Symmetry sectors of spinless fermions on the complete bipartite graph of 3 + 3 sites

The bonds ⟨ij⟩ are 1–4, 1–5, 1–6, 2–4, 2–5, 2–6, 3–4, 3–5, 3–6. N fermions have H = Σ [V nᵢnⱼ − t(cᵢ†cⱼ + cⱼ†cᵢ)]. Enclose the lowest eigenvalue E₀, and find its symmetry, for
  (a) N = 3; t = 1; V = 1
  (b) N = 3; t = 1; V = 2
  (c) N = 3; t = 3; V = −1

The distance from E₀ to the levels of any other sector is rounded down.

(a) Label each site by its occupation, and order the creation operators by site. A symmetry relabels them, and reordering gives a sign. Split the 20 states by their signs under the site swap (1 4)(2 5)(3 6) and the site swap (1 4)(2 6)(3 5). In a sector, the amplitudes of a few configurations fix the rest, and each row below gives Hψ at one of them.

Sector (+ +), on 110100, 110010, 110001, 011010: [[4, −1, −1, 0], [−1, 3, 0, −1], [−1, 0, 3, 1], [0, −1, 1, 4]]. Each diagonal entry, less the sizes of the rest of its row, gives the start of a Gershgorin disc: 2, 1, 1, 2. So no level is below 1.

Sector (+ −), on 111000, 110100, 110010, 110001, 100011, 011010: [[0, −2, −2, −2, −1, −2], [−1, 2, −1, 1, 0, 0], [−1, −1, 3, 0, 1, −1], [−1, 1, 0, 1, −1, 1], [−1, 0, 2, −2, 2, 0], [−1, 0, −1, 1, 0, 2]]. Its characteristic polynomial is x⁶ − 10x⁵ + 22x⁴ + 46x³ − 163x² + 4x + 180 = (x − 5)(x − 2)²(x + 1)(x² − 2x − 9). The lowest root is 1 − √10 ≈ −2.1623.

Sector (− +), on 111000, 110100, 110010, 110001, 100011, 011010: [[0, −2, −2, −2, 1, −2], [−1, 2, 1, −1, 0, 0], [−1, 1, 1, 0, 1, 1], [−1, −1, 0, 3, −1, −1], [1, 0, 2, −2, 2, 0], [−1, 0, 1, −1, 0, 2]]. Its polynomial is that of (+ −).

Sector (− −), on 110100, 110010, 110001, 011010: [[0, 1, 1, 0], [1, 1, 0, 1], [1, 0, 1, −1], [0, 1, −1, 0]]. Gershgorin's discs start at −2, −1, −1, −2. So no level is below −2.

So E₀ = 1 − √10 ≈ −2.1623, in sectors (+ −) and (− +). Every level of the other sectors is at least 0.16 higher. A bound from the fully symmetric sector alone would have been false.

(b) Split the 20 states by their signs under the site swap (1 4)(2 5)(3 6) and the site swap (1 4)(2 6)(3 5).

Sector (+ +), on 110100, 110010, 110001, 011010: [[6, −1, −1, 0], [−1, 5, 0, −1], [−1, 0, 5, 1], [0, −1, 1, 6]]. Gershgorin's discs start at 4, 3, 3, 4. So no level is below 3.

Sector (+ −), on 111000, 110100, 110010, 110001, 100011, 011010: [[0, −2, −2, −2, −1, −2], [−1, 4, −1, 1, 0, 0], [−1, −1, 5, 0, 1, −1], [−1, 1, 0, 3, −1, 1], [−1, 0, 2, −2, 4, 0], [−1, 0, −1, 1, 0, 4]]. Its polynomial is x⁶ − 20x⁵ + 142x⁴ − 388x³ + 65x² + 1208x − 1008 = (x − 7)(x − 4)²(x − 1)(x² − 4x − 9). The lowest root is 2 − √13 ≈ −1.6056.

Sector (− +), on 111000, 110100, 110010, 110001, 100011, 011010: [[0, −2, −2, −2, 1, −2], [−1, 4, 1, −1, 0, 0], [−1, 1, 3, 0, 1, 1], [−1, −1, 0, 5, −1, −1], [1, 0, 2, −2, 4, 0], [−1, 0, 1, −1, 0, 4]]. Its polynomial is that of (+ −).

Sector (− −), on 110100, 110010, 110001, 011010: [[2, 1, 1, 0], [1, 3, 0, 1], [1, 0, 3, −1], [0, 1, −1, 2]]. Gershgorin's discs start at 0, 1, 1, 0. So no level is below 0.

So E₀ = 2 − √13 ≈ −1.6056, in sectors (+ −) and (− +). Every level of the other sectors is at least 1.60 higher. A bound from the fully symmetric sector alone would have been false.

(c) Split the 20 states by their signs under the site swap (1 4)(2 5)(3 6) and the site swap (1 4)(2 6)(3 5).

Sector (+ +), on 110100, 110010, 110001, 011010: [[4, −3, −3, 0], [−3, 1, 0, −3], [−3, 0, 1, 3], [0, −3, 3, 4]]. Gershgorin's discs start at −2, −5, −5, −2. So no level is below −5.

Sector (+ −), on 111000, 110100, 110010, 110001, 100011, 011010: [[0, −6, −6, −6, −3, −6], [−3, −2, −3, 3, 0, 0], [−3, −3, 1, 0, 3, −3], [−3, 3, 0, −5, −3, 3], [−3, 0, 6, −6, −2, 0], [−3, 0, −3, 3, 0, −2]]. Its polynomial is x⁶ + 10x⁵ − 122x⁴ − 1054x³ + 3725x² + 23036x + 24948 = (x − 7)(x + 2)²(x + 11)(x² + 2x − 81). The factor x² + 2x − 81 first vanishes at −1 − √82 ≈ −10.06. The lowest root is −11.

Sector (− +), on 111000, 110100, 110010, 110001, 100011, 011010: [[0, −6, −6, −6, 3, −6], [−3, −2, 3, −3, 0, 0], [−3, 3, −5, 0, 3, 3], [−3, −3, 0, 1, −3, −3], [3, 0, 6, −6, −2, 0], [−3, 0, 3, −3, 0, −2]]. Its polynomial is that of (+ −).

Sector (− −), on 110100, 110010, 110001, 011010: [[−8, 3, 3, 0], [3, −5, 0, 3], [3, 0, −5, −3], [0, 3, −3, −8]]. Its polynomial is x⁴ + 26x³ + 213x² + 572x + 484 = (x + 2)²(x + 11)². The lowest root is −11.

So E₀ = −11, in sectors (+ −), (− +) and (− −). Every level of the other sector is at least 6.00 higher. A bound from the fully symmetric sector alone would have been false.